A particle in a polyiamond of 31 triangles

·· ·· ▲A ·· ▲B ▼C ·· ··
▼D ▲E ▼F ▲G ▼H ▲I ▼J ▲K
▲L ▼M ▲N ▼O ▲P ▼Q ▲R ▼S
▼T ▲U ▼V ▲W ▼X ▲Y ▼Z ··
·· ▼a ▲b ▼c ▲d ▼e ·· ··

These equilateral triangles of side 1 are joined along their common edges. Bound the lowest eigenvalue λ₁ of the continuum −∇² with hard walls. How fast do the bounds converge?

Bounds are rounded outwards (lower ones down, upper ones up), and the tabulated levels μ are rounded down. Gaps and errors come from the printed numbers.

The area is 31√3/4, so Faber–Krahn gives λ₁ ≥ 1.353. Along the three lattice directions, chord lengths ℓ are at most (5, 4, 4) in G, N, O and V; (4, 4, 4) in P, W, X and Y; (5, 4, 3) in H and U. Each chord costs at least π²/ℓ², |∇ψ|² is 2/3 of the three squared derivatives' sum, and no triangle, listed or not, has a smaller Σ1/ℓ² than the first, so λ₁ ≥ (2π²/3)(1/25 + 1/16 + 1/16) ≥ 1.085.

Crouzeix–Raviart functions are linear on each triangle and match only at edge midpoints. Their lowest level μ obeys μu = 16u − 4s, where s sums u over the other edges of an edge's two triangles. By Collatz–Wielandt, the largest s/u for any positive u on the 38 inner edges bounds μ from below:

edge | u | s | s/u ≤
AF | 26 | 40 + 54 = 94 | 3.616
BC | 9 | 32 | 3.556
BH | 32 | 9 + 57 + 49 = 115 | 3.594
DE | 23 | 40 + 43 = 83 | 3.609
EF | 40 | 26 + 23 + 43 + 54 = 146 | 3.650
EM | 43 | 23 + 40 + 33 + 61 = 157 | 3.652
FG | 54 | 26 + 40 + 57 + 74 = 197 | 3.649
GH | 57 | 32 + 54 + 74 + 49 = 209 | 3.667
GO | 74 | 54 + 57 + 78 + 82 = 271 | 3.663
HI | 49 | 32 + 57 + 32 + 56 = 177 | 3.613
IJ | 32 | 49 + 56 + 12 = 117 | 3.657
IQ | 56 | 49 + 32 + 72 + 50 = 203 | 3.625
JK | 12 | 32 + 11 = 43 | 3.584
KS | 11 | 12 + 25 = 37 | 3.364
LM | 33 | 43 + 16 + 61 = 120 | 3.637
LT | 16 | 33 + 25 = 58 | 3.625
MN | 61 | 43 + 33 + 78 + 69 = 223 | 3.656
NO | 78 | 74 + 61 + 69 + 82 = 286 | 3.667
NV | 69 | 61 + 78 + 50 + 64 = 253 | 3.667
OP | 82 | 74 + 78 + 72 + 75 = 299 | 3.647
PQ | 72 | 56 + 82 + 75 + 50 = 263 | 3.653
PX | 75 | 82 + 72 + 66 + 54 = 274 | 3.654
QR | 50 | 56 + 72 + 25 + 29 = 182 | 3.640
RS | 25 | 11 + 50 + 29 = 90 | 3.600
RZ | 29 | 50 + 25 + 30 = 105 | 3.621
TU | 25 | 16 + 50 + 25 = 91 | 3.640
UV | 50 | 69 + 25 + 25 + 64 = 183 | 3.660
Ua | 25 | 25 + 50 + 14 = 89 | 3.560
VW | 64 | 69 + 50 + 66 + 49 = 234 | 3.657
WX | 66 | 75 + 64 + 49 + 54 = 242 | 3.667
Wc | 49 | 64 + 66 + 24 + 24 = 178 | 3.633
XY | 54 | 75 + 66 + 30 + 27 = 198 | 3.667
YZ | 30 | 29 + 54 + 27 = 110 | 3.667
Ye | 27 | 54 + 30 + 14 = 98 | 3.630
ab | 14 | 25 + 24 = 49 | 3.500
bc | 24 | 49 + 14 + 24 = 87 | 3.625
cd | 24 | 49 + 24 + 14 = 87 | 3.625
de | 14 | 27 + 24 = 51 | 3.643

So μ ≥ 16 − 4×11/3 = 4/3, from GH, NO, NV, WX, XY and YZ. Liu's bound 1/λ₁ ≤ 1/μ + (0.1893h)² allows for what such functions miss on triangles of side h. With h = 1 it gives λ₁ ≥ 1.272. From above, take a continuous piecewise linear ψ with these values on the lattice with h = 1/2, where dots lie on the wall:

             ·       ·   ·   ·
           ·   ·   ·   1   ·
 ·   ·   ·   3   ·   3   ·   ·   ·
   ·   3   7   9   9   8   6   3   ·
     ·   8  13  16  15  12   8   3   ·
   ·   7  14  18  19  17  12   5   ·
 ·   5  12  17  20  19  14   7   ·
   ·   7  13  17  18  14   8   ·
     ·   6  11  13  12   7   ·
       ·   4   7   7   5   ·
         ·   ·   ·   ·   ·

With Σψ² = 5880 and Σψψ′ = 15908 over neighbouring pairs, λ₁ ≤ 32(17640 − 15908)/(17640 + 15908) ≤ 1.653. On finer meshes, the same two methods give:

h | edges | μ | lower | upper | gap/upper | time
1/2 | 169 | 1.50158 | 1.4816 | 1.6412 | 9.7% | 40 ms
1/4 | 710 | 1.537269 | 1.53199 | 1.58759 | 3.5% | 40 ms
1/8 | 2908 | 1.550679 | 1.54933 | 1.56975 | 1.3% | 90 ms
1/16 | 11768 | 1.555896 | 1.555557 | 1.563412 | 0.50% | 1.0 s (also bounding λ₂ to λ₅)

Given λ₂ ≥ 3.65 from the last mesh, Lehmann–Goerisch with 2349 quartic functions narrows this to 1.559450 ≤ λ₁ ≤ 1.559480.

Against λ₁ ≈ 1.559465, halving h divides the lower bound's error by 2.83, 2.71 and 2.59 in turn, and the upper bound's by 2.91, 2.73 and 2.61. The widest corners are 300°, where ψ grows as r^(3/5), so the factor should tend to 2^(6/5) = 2.30 rather than 4.